Where are the electrons of I²³⁺?

I²³⁺ (zinc-like iodine) has 30 electrons and a fixed nucleus, with H = Σᵢ(−½∇ᵢ² − 53/rᵢ) + W (continuum, nonrelativistic, atomic units), where W sums 1/rᵢⱼ over 435 pairs. Let n count the electrons within R of the nucleus. Bound ⟨n⟩ in an exact ground state, of energy E, for R = 0.039, 0.15, 0.24 and 0.7 bohr.

Bounds are rounded outwards (lower ones down, upper ones up). The gap and percentages come from the printed numbers.

The Hartree–Fock determinant [Ar] 3d¹⁰ 4s² ¹S gives E ≤ −6679. So for any number t, a lower bound L on H + tn gives, in the ground state, t⟨n⟩ ≥ L − E ≥ L + 6679. Smearing the 30 electrons to Gaussians of width s lowers their repulsion, and their difference from a screening charge (charges q shaped like exp(−r²/a²)) has a positive Coulomb energy. Dropping that square gives Onsager's inequality W ≥ Σᵢu(rᵢ) − D, with u(r) = maxₛ[Σq erf(r/√(a² + s²))/r − 1/(√(2π)s)] and D = ΣΣqq′/√(π(a² + a′²)). That leaves independent electrons, whose lowest levels we add up. At t = 0, (q, a) = (1.7, 0.028), (6.1, 0.082), (16.6, 0.23), (5.5, 0.47) gives D ≤ 1764.90 (the unrounded sum of self-energies near 41.2, 181, 478, 25.7 and cross terms near 135, 137, 22.4, 468, 79.3, 197). At a few radii, with one term for each Gaussian and the smeared electron's self-energy last, adding the terms as rounded:

r | best s | u(r) | screened charge 53 − ru
0.02 | 0.021 | 49 + 80 + 81 + 13 − 19 = 204 | 48.9
0.05 | 0.030 | 31.1 + 71.0 + 79.5 + 13.1 − 13.3 = 181.4 | 43.9
0.1 | 0.045 | 16.9 + 53.0 + 75.3 + 13.0 − 8.9 = 149.3 | 38.1
0.2 | 0.076 | 8.5 + 30.2 + 62.8 + 12.3 − 5.2 = 108.6 | 31.3
0.5 | 0.19 | 3.40 + 12.19 + 32.61 + 9.21 − 2.10 = 55.31 | 25.3
1 | 0.43 | 1.70 + 6.09 + 16.54 + 5.35 − 0.93 = 28.75 | 24.3
2 | 0.92 | 0.85 + 3.04 + 8.28 + 2.73 − 0.43 = 14.47 | 24.1

Lower bounds on the filled levels of −½∇² − 53/r + u are 1s² −1206.97, 2s² −207.51, 2p⁶ −197.86, 3s² −62.69, 3p⁶ −58.49, 3d¹⁰ −50.55, 4s² −28.38, so E ≥ −5054.70 − 1764.90 ≥ −6820. That gap, 141 or 2.1% of the upper bound's size, gets divided by t, so t can't be small, while a large t distorts the atom.

The term tn is a barrier of radius R for t > 0, which bounds the count from below, and a well for t < 0, which bounds it from above. The screening is refitted each time. The table has the best t tried from a round series, and, if that gives information, a smaller and a larger one.

R | t | L | count
0.039 | 300 | −6250 | ≥ 1.4
0.039 | 700 | −5587 | ≥ 1.5
0.039 | 1500 | −4708 | ≥ 1.3
0.039 | −200 | −7236 | ≤ 2.8
0.039 | −500 | −7923 | ≤ 2.5
0.039 | −1000 | −9310 | ≤ 2.7
0.15 | 50 | −6323 | ≥ 7.1
0.15 | 100 | −5867 | ≥ 8.1
0.15 | 200 | −5125 | ≥ 7.7
0.15 | −50 | −7367 | ≤ 13.8
0.15 | −100 | −7981 | ≤ 13.1
0.15 | −200 | −9451 | ≤ 13.9
0.24 | 30 | −6366 | ≥ 10.4
0.24 | 70 | −5852 | ≥ 11.8
0.24 | 150 | −4969 | ≥ 11.4
0.24 | −30 | −7351 | ≤ 22.4
0.24 | −70 | −8165 | ≤ 21.3
0.24 | −150 | −10048 | ≤ 22.5
0.7 | 20 | −6248 | ≥ 21.5
0.7 | 50 | −5478 | ≥ 24.0
0.7 | 100 | −4798 | ≥ 18.8
0.7 | −700 | −27788 | ≤ 30.2 (no information)

For the barrier of height 70 and radius 0.24, (q, a) = (1.7, 0.028), (6.1, 0.082), (16.8, 0.31), (5.4, 0.52) gives D ≤ 1466.59 and, per electron, the lower bounds 1s² −1158.16, 2s² −156.05, 2p⁶ −146.67, 3s² −57.72, 3p⁶ −52.07, 3d¹⁰ −39.64, 4s² −26.33, so H + tn ≥ −4385.36 − 1466.59 ≥ −5852. Hence ⟨n⟩ ≥ (−5852 + 6679)/70 ≥ 11.8. Keeping the screening of t = 0 would give only 11.3.

For the well of depth 70 and radius 0.24, (q, a) = (1.6, 0.027), (4.9, 0.073), (19.7, 0.18), (3.8, 0.45) gives D ≤ 2147.41 and, per electron, the lower bounds 1s² −1250.73, 2s² −257.81, 2p⁶ −247.10, 3d¹⁰ −83.51, 3p⁶ −77.57, 3s² −76.71, 4s² −31.71, so H + tn ≥ −6017.04 − 2147.41 ≥ −8165. Hence ⟨n⟩ ≤ (−8165 + 6679)/(−70) ≤ 21.3. Keeping the screening of t = 0 would give only 21.8.

Taking the best rows, and that the count lies between 0 and 30:

R | subshells with ⟨r⟩ < R | determinant's count | certified count | enclosed charge 53 − ⟨n⟩
0.039 | 1s | 2.0 | 1.5 to 2.5 | 50.5 to 51.5
0.15 | 1s 2s 2p | 10.2 | 8.1 to 13.1 | 39.9 to 44.9
0.24 | 1s 2s 2p | 16.0 | 11.8 to 21.3 | 31.7 to 41.2
0.7 | 1s 2s 2p 3s 3p 3d 4s | 29.0 | 24.0 to 30.0 | 23.0 to 29.0

The intervals span 50%, 49%, 59% and 21% of the determinant's counts. On average at most 6.0 electrons lie beyond 0.7 bohr.